Frustrated O(4) quantum rotors on the face-centred cubic lattice

Each site of the infinite face-centred cubic lattice has a unit vector n with 4 components, whose squared angular momentum L² has levels l(l + 2). A site has 12 neighbours.
H = ½ Σ L_i² + (2/3) Σ_⟨ij⟩ n_i·n_j.
Bound the ground-state energy per site, e.

Bounds are rounded outwards (lower ones down, upper ones up). Gaps come from the printed bounds.

Write the coupling as −4n·γn, where the matrix γ has −1/12 on bonds. Since (Σ n)² ≥ 0 on each tetrahedron, −1 ≤ γ ≤ 1/3, and dropping L² gives e ≥ −4/3. Next give each bond the share |γ_ij| of its ends' kinetic energy. Its ground state is rotation invariant, and there it is |γ_ij| times the pendulum L² − 8 cos θ, with cos θ = −n_i·n_j, which is tridiagonal on the zonal harmonics C_l, since cos θ C_l = ((l + 2)C_(l+1) + l C_(l−1))/(2l + 2). Its off-diagonal entries are negative, so putting any positive numbers in place of the C_l bounds it by the least ratio of a row's value to its C_l. Successive ratios C_l/C_(l−1) = 0.417, 0.256, 0.171, 0.142, 1, 1, … give at least −3.336. The shares add up to ½ per site, so e ≥ −1.668.

Completing a square gives L_i² ≥ div F_i − F_i² for any tangent field F_i. For a matrix B = b(γ), let F_i be the part of (Bn)_i tangent to the sphere, and s = n_i·(Bn)_i. Then L_i² ≥ 3(B_ii − s) + s² − (Bn)_i², and s² − 3s ≥ −9/4. What is left of H is a quadratic form in unit vectors, which its extreme eigenvalue bounds, so
e ≥ (3/2) tr b − 9/8 − ½ max(b² + 8γ),
with the trace taken per site and the maximum over −1 ≤ γ ≤ 1/3. Closed walks give tr γ² = 12/12² = 1/12, tr γ³ = −48/12³ = −1/36, tr γ⁴ = 540/12⁴, tr γ⁵ = −4320/12⁵ and tr γ⁶ = 42240/12⁶, while tr γ = 0.
b = 1.82 − 1.68γ has tr b = 1.82 and b² + 8γ = 3.3124 + 1.8848γ + 2.8224γ² ≤ 4.255, so e ≥ −0.523.
b = 1.9 − 2.25γ − 1.18γ² has tr b ≈ 1.80167 and b² + 8γ = 3.61 − 0.55γ + 0.5785γ² + 5.31γ³ + 1.3924γ⁴ ≤ 3.707, so e ≥ −0.276.
b = 1.87 − 2.22γ − 1.58γ² − 0.88γ³ has tr b ≈ 1.76278 and b² + 8γ = 3.4969 − 0.3028γ − 0.9808γ² + 3.724γ³ + 6.4036γ⁴ + 2.7808γ⁵ + 0.7744γ⁶ ≤ 3.517, so e ≥ −0.240.
The spherical model's b = √(8/3 + 0.614 − 8γ) has tr b ≥ 1.7063 by Gauss quadrature, so e ≥ −0.206.

From above, independent rotors with |ψ|² = exp(κ cos θ), about axes that sum to zero on each tetrahedron, have ⟨cos θ⟩ = m(κ) = I₂(κ)/I₁(κ) and energy (3/8)κm − (4/3)m². No κ that was tried goes below 0. Let |ψ|² be the distribution of the directions of Gaussian vectors, each component with covariance R = (8/3 + 1.5 − 8γ)^(−1/2). Their correlation ρ ≤ −0.067277 across bonds gives ⟨n_i·n_j⟩ = (9π/32)ρ ₂F₁(½, ½; 3; ρ²) ≤ −0.059466. The kinetic energy is ⅛ of the Fisher information under rotations, which forgetting the lengths can't raise. So it is at most (3/2)(R_ii (R⁻¹)_ii − 1) ≤ 0.10581, and e ≤ 0.10581 − 4 × 0.059466 ≤ −0.132.

The table collects the lower bounds, by the degree of b. Gaps to −0.132 are relative to the best trial state's |e|, 0.132.
method | e ≥ | gap | seconds
single bonds | −1.668 | 1164% | –
degree 1 | −0.523 | 296% | 0.005
degree 2 | −0.276 | 109% | 0.008
degree 3 | −0.240 | 82% | 0.01
degree 5 | −0.213 | 61% | 0.04
degree 8 | −0.207 | 57% | 0.1
square root | −0.206 | 56% | 0.1
So −0.206 ≤ e ≤ −0.132. Second-order perturbation theory gives −(6 × 4/9)/12 ≈ −0.222, below the proved floor.

With N components, the coupling scaled as N(N − 1), and the better lower bound's gap relative to the size of the upper bound:
N | factor | e ≥ (bonds) | e ≥ (square root) | e ≤ | state | gap
2 | 1/6 | −0.2974 | −0.0464 | −0.0177 | Gaussian | 162%
3 | 1/2 | −0.855 | −0.113 | −0.061 | Gaussian | 85%
5 | 5/3 | −2.744 | −0.327 | −0.229 | Gaussian | 43%
9 | 6 | −9.648 | −1.084 | −0.895 | Gaussian | 21%
16 | 20 | −31.76 | −3.47 | −3.11 | Gaussian | 12%
32 | 248/3 | −130.20 | −13.97 | −13.24 | Gaussian | 5.5%